Two-electron density-matrix bounds for H₂AlBH, (3e, 5o)

The model geometry is planar C2v, with these bond lengths in Å: Al–B 2.04; B–H1 1.20; Al–H2, Al–H3 1.59. Angles: Al–B–H1 180°, H2–Al–B 119°. H is the Coulomb Hamiltonian of 3 electrons in the 5 natural orbitals of a ²B₁ CASSCF/cc-pVDZ solution, with 9 inner orbitals (6 a₁, 1 b₁, 2 b₂) kept full. This finite model is defined by its integrals in double precision, and its lower bounds say nothing about the continuum.

Orbitals (C2v labels; main atomic weights; outer means beyond the valence shells):
1 (a₁): σ(Al–B); B 2s 37%, B 2p 27%, Al 3p 25%
2 (b₁): π(Al–B); B 2p 77%, Al 3p 21%
3 (b₂): mixed; B 2p 68%, non-valence 21%
4 (a₁): σ*(Al–B); Al 3s 30%, Al 3p 27%, B 2s 20%
5 (b₁): partly outer B p

The determinant Φ with occupations |21000⟩ and unpaired spins up lies at −268.2462 hartree. E is H's lowest doublet eigenvalue, in millihartree (mEh) from there, and −E will be called the correlation energy. How closely does each positivity condition bound E, and what does it forbid?

Energy bounds are rounded outwards (lower ones down, upper ones up). The gaps and percentages that follow come from the printed numbers, and are rounded up where marked ≤ and down where marked ≥.

⟨H⟩ is linear in the one- and two-electron density matrices (the moments), so its minimum under conditions that every state obeys is a lower bound, here certified in interval arithmetic. The minimizing moments are called the optimum. With annihilators a, occupations n = a†a and their total N, ⟨B†B⟩ ≥ 0 for any linear combination B of monomials aa (D), a†a† (Q) or a†a (G). For aaa (T1) or a†aa (T2), the three-electron terms cancel in ⟨B†B + BB†⟩ ≥ 0. With S_z = S = 1/2, the sum rules are ⟨X(N↑ − 2)⟩ = ⟨X(N↓ − 1)⟩ = ⟨XS₊⟩ = 0 for X = 1 or a†a. They fix 1 ↑↑, 2 ↑↓ and 0 ↓↓ electron pairs, and 3, 12 and 6 hole pairs. The 153 distinct moments fill blocks of these sizes.
operators | A₁ | A₂ | B₁ | B₂
D, Q, ΔS_z = 0 | 9 | 4 | 8 | 4
D, Q, ΔS_z = ±1 | 2 | 2 | 4 | 2
G, ΔS_z = 0 | 18 | 8 | 16 | 8
G, ΔS_z = ±1 | 9 | 4 | 8 | 4
T1, ΔS_z = ±1/2 | 14 | 12 | 14 | 10
T1, ΔS_z = ±3/2 | 2 | 4 | 2 | 2
T2, ΔS_z = ±1/2 | 52 | 36 | 52 | 35
T2, ΔS_z = ±3/2 | 14 | 12 | 14 | 10

H couples Φ by V = 93 mEh to a function with occupations |01200⟩ that lies Δ = 742 above it, so those two alone reach about Δ/2 − √(V² + Δ²/4) = −11. Full CI (12 ²B₁ functions) gives a state Ψ with the leading weights |21000⟩ 0.973, |01200⟩ 0.013, |10011⟩ 0.0070, |01020⟩ 0.0047, |02001⟩ 0.00093, |01002⟩ 0.00058 and occupations 1.953, 0.994, 0.027, 0.017, 0.009. Ψ proves E ≤ −27.4878 and is numerically exact, so a lower bound's gap to that is its own slack. Among cheaper upper bounds, CISD (10 functions) gives −27.448, with excitations counted by orbital occupations.

In the ladder, Pauli caps each spin orbital at one electron. An eigenvalue is the least value of a condition's mean square over B with coefficients of norm 1, and the last column has those below −10⁻⁵ of the next two conditions, at each optimum.
conditions | E ≥ | gap | gap over −E | seconds | eigenvalues
D | −73.3 | 45.8122 | 167% | 0.04 | Q −0.28, G −0.36
D+Pauli | −73.3 | 45.8122 | 167% | 0.04 | Q −0.28, G −0.36
DQ | −45.10 | 17.6122 | 64% | 0.04 | G −0.050, T1 −0.049
DG | −27.6538 | 0.1660 | 0.60% | 0.06 | T1 −0.00020
DQG | −27.6538 | 0.1660 | 0.60% | 0.08 | T1 −0.00020, T2 −0.00028
DQG+T1 | −27.5594 | 0.0716 | 0.26% | 0.1 | T2 −0.00023
DQG+T2 | −27.4879 | 0.0001 | ≤ 0.00037% | 0.5 | –
DQG+T1+T2 | −27.4879 | 0.0001 | ≤ 0.00037% | 0.5 | –

The D+Pauli optimum violates Q, for example on orbitals 1 [σ(Al–B)] and 2 [π(Al–B)]. Take B₁ = a†₂↑a†₂↓ and B₂ = a†₁↑a†₁↓.
rounded mean of | Ψ | D+Pauli
B₁†B₁ = (1−n₂↑)(1−n₂↓) = 1 − n₂↑ − n₂↓ + n₂↑n₂↓ | 0.007 | 0.134
B₂†B₂ = (1−n₁↑)(1−n₁↓) = 1 − n₁↑ − n₁↓ + n₁↑n₁↓ | 0.020 | 0.102
B₁†B₂ = a₂↓a₂↑a†₁↑a†₁↓ = a†₁↑a†₁↓a₂↓a₂↑ | 0.000 | −0.388
In the last column the cross term's size exceeds the Cauchy–Schwarz limit √(0.134×0.102) = 0.117. For B = B₁ + B₂, ⟨B†B⟩ = 0.134 + 0.102 − 2×0.388 = −0.540, against 0.027 in Ψ. In all, Q closes 62% of the D+Pauli gap. Imposing this 2×2 block alone gives E ≥ −57.6, or 56% of the gain from Q. All of Q on these 2 orbitals gives E ≥ −57.6, or 56% of that gain.

The DQ optimum violates G, for example on orbital 1 [σ(Al–B)]. For B = a†₁↑a₁↓, B†B = (1−n₁↑)n₁↓ = n₁↓ − n₁↑n₁↓ has the mean 0.002 in Ψ, but −0.015 in that optimum. In all, G closes 99.1% of the DQ gap. Imposing this inequality alone gives E ≥ −42.60, or 14% of the gain from G.

Q adds next to nothing to DG.

The DQG optimum violates T1, for example on orbitals 1 [σ(Al–B)], 2 [π(Al–B)], 4 [σ*(Al–B)] and 5 [partly outer B p]. Take B₁ = a₅↑a₄↓a₄↑, B₂ = a₄↑a₂↑a₁↓ and B₃ = a₄↓a₂↑a₁↑ (braces are anticommutators).
rounded mean of | Ψ | DQG
{B₁†, B₁} = n₄↑n₄↓n₅↑ + (1−n₄↑)(1−n₄↓)(1−n₅↑) = 1 − n₄↑ − n₄↓ − n₅↑ + n₄↑n₄↓ + n₄↑n₅↑ + n₄↓n₅↑ | 0.98630 | 0.98617
{B₂†, B₂} = n₁↓n₂↑n₄↑ + (1−n₁↓)(1−n₂↑)(1−n₄↑) | 0.00466 | 0.00483
{B₃†, B₃} = n₁↑n₂↑n₄↓ + (1−n₁↑)(1−n₂↑)(1−n₄↓) | 0.00180 | 0.00186
{B₁†, B₂} = [n₄↑ + (1−n₄↑)]a†₄↓a†₅↑a₂↑a₁↓ = a†₄↓a†₅↑a₂↑a₁↓ | −0.06665 | −0.06821
{B₁†, B₃} = −[n₄↓ + (1−n₄↓)]a†₄↑a†₅↑a₂↑a₁↑ = −a†₄↑a†₅↑a₂↑a₁↑ | 0.04053 | 0.04168
{B₂†, B₃} = [n₂↑ + (1−n₂↑)]a†₁↓a†₄↑a₄↓a₁↑ = a†₁↓a†₄↑a₄↓a₁↑ | −0.00269 | −0.00273
For B = B₁ + 9B₂ − 9B₃, the last column gives ⟨B†B + BB†⟩ = 0.98617 + 81×0.00483 + 81×0.00186 − 18×0.06821 − 18×0.04168 + 162×0.00273 = −0.00770, against 0.01610 in Ψ. In all, T1 closes 57% of the DQG gap. Imposing this 3×3 block alone gives E ≥ −27.6511, or 2.9% of the gain from T1. All of T1 on these 4 orbitals gives E ≥ −27.6395, or 15% of that gain.

The DQG optimum violates T2, for example on orbitals 1 [σ(Al–B)], 2 [π(Al–B)], 4 [σ*(Al–B)] and 5 [partly outer B p]. Take B₁ = a†₄↓a₂↑a₁↑, B₂ = a†₁↓a₅↑a₁↑ and B₃ = a†₄↓a₅↑a₄↑.
rounded mean of | Ψ | DQG
{B₁†, B₁} = n₁↑n₂↑(1−n₄↓) + (1−n₁↑)(1−n₂↑)n₄↓ = n₄↓ + n₁↑n₂↑ − n₁↑n₄↓ − n₂↑n₄↓ | 0.97286 | 0.97265
{B₂†, B₂} = n₁↑(1−n₁↓)n₅↑ + (1−n₁↑)n₁↓(1−n₅↑) | 0.00465 | 0.00480
{B₃†, B₃} = n₄↑(1−n₄↓)n₅↑ + (1−n₄↑)n₄↓(1−n₅↑) | 0.00179 | 0.00180
{B₁†, B₂} = −[n₁↑ + (1−n₁↑)]a†₁↓a†₂↑a₅↑a₄↓ = −a†₁↓a†₂↑a₅↑a₄↓ | 0.06665 | 0.06821
{B₁†, B₃} = [(1−n₄↓) + n₄↓]a†₁↑a†₂↑a₅↑a₄↑ = a†₁↑a†₂↑a₅↑a₄↑ | −0.04053 | −0.04168
{B₂†, B₃} = [n₅↑ + (1−n₅↑)]a†₁↑a†₄↓a₄↑a₁↓ = a†₁↑a†₄↓a₄↑a₁↓ | −0.00269 | −0.00273
For B = B₁ − 8B₂ + 8B₃, the last column gives ⟨B†B + BB†⟩ = 0.97265 + 64×0.00480 + 64×0.00180 − 16×0.06821 − 16×0.04168 + 128×0.00273 = −0.01375, against 0.01446 in Ψ. In all, T2 closes 99.9% of the DQG gap. Imposing this 3×3 block alone gives E ≥ −27.5896, or 39% of the gain from T2. All of T2 on these 4 orbitals gives E ≥ −27.4963, or 95% of that gain.

The DQG+T1 optimum violates T2, for example on orbitals 1 [σ(Al–B)], 2 [π(Al–B)], 4 [σ*(Al–B)] and 5 [partly outer B p]. Take B₁ = a†₁↓a₅↑a₄↑, B₂ = a†₄↓a₄↑a₂↑ and B₃ = a†₁↓a₂↑a₁↑.
rounded mean of | Ψ | DQG+T1
{B₁†, B₁} = (1−n₁↓)n₄↑n₅↑ + n₁↓(1−n₄↑)(1−n₅↑) = n₁↓ − n₁↓n₄↑ − n₁↓n₅↑ + n₄↑n₅↑ | 0.97286 | 0.97267
{B₂†, B₂} = n₂↑n₄↑(1−n₄↓) + (1−n₂↑)(1−n₄↑)n₄↓ | 0.00465 | 0.00465
{B₃†, B₃} = n₁↑(1−n₁↓)n₂↑ + (1−n₁↑)n₁↓(1−n₂↑) | 0.00179 | 0.00183
{B₁†, B₂} = [n₄↑ + (1−n₄↑)]a†₄↓a†₅↑a₂↑a₁↓ = a†₄↓a†₅↑a₂↑a₁↓ | −0.06665 | −0.06742
{B₁†, B₃} = [(1−n₁↓) + n₁↓]a†₄↑a†₅↑a₂↑a₁↑ = a†₄↑a†₅↑a₂↑a₁↑ | −0.04053 | −0.04062
{B₂†, B₃} = −[n₂↑ + (1−n₂↑)]a†₁↓a†₄↑a₄↓a₁↑ = −a†₁↓a†₄↑a₄↓a₁↑ | 0.00269 | 0.00265
For B = B₁ + 10B₂ + 6B₃, the last column gives ⟨B†B + BB†⟩ = 0.97267 + 100×0.00465 + 36×0.00183 − 20×0.06742 − 12×0.04062 + 120×0.00265 = −0.01429, against 0.00574 in Ψ. In all, T2 closes 99.9% of the DQG+T1 gap. Imposing this 3×3 block alone gives E ≥ −27.5265, or 46% of the gain from T2. All of T2 on these 4 orbitals gives E ≥ −27.4881, or 99.7% of that gain.

The optima's moments, here and above, are uncertified. In this selection, n with no arrow counts both spins, and S is an orbital's spin.
rounded mean of | Ψ | DQG+T1+T2 | DQG+T1 | DQG | DQ
n₁ | 1.953 | 1.953 | 1.953 | 1.953 | 1.937
n₂ | 0.994 | 0.994 | 0.994 | 0.994 | 0.964
n₃ | 0.027 | 0.027 | 0.027 | 0.027 | 0.038
n₄ | 0.017 | 0.017 | 0.017 | 0.017 | 0.038
n₅ | 0.009 | 0.009 | 0.009 | 0.009 | 0.023
a†₃↑a†₃↓a₁↓a₁↑ | −0.114 | −0.114 | −0.115 | −0.115 | −0.133
a†₄↑a†₄↓a₁↓a₁↑ | −0.068 | −0.068 | −0.068 | −0.068 | −0.126
a†₅↑a†₅↓a₁↓a₁↑ | −0.024 | −0.024 | −0.023 | −0.023 | −0.020
S₁·S₄ | −0.004 | −0.004 | −0.004 | −0.004 | 0.000

So −27.4879 ≤ E ≤ −27.4878. CISD provably holds at least 27.448/27.6538 ≥ 99.2% of the correlation energy by DQG, and 27.448/27.4879 ≥ 99.8% by DQG+T1+T2.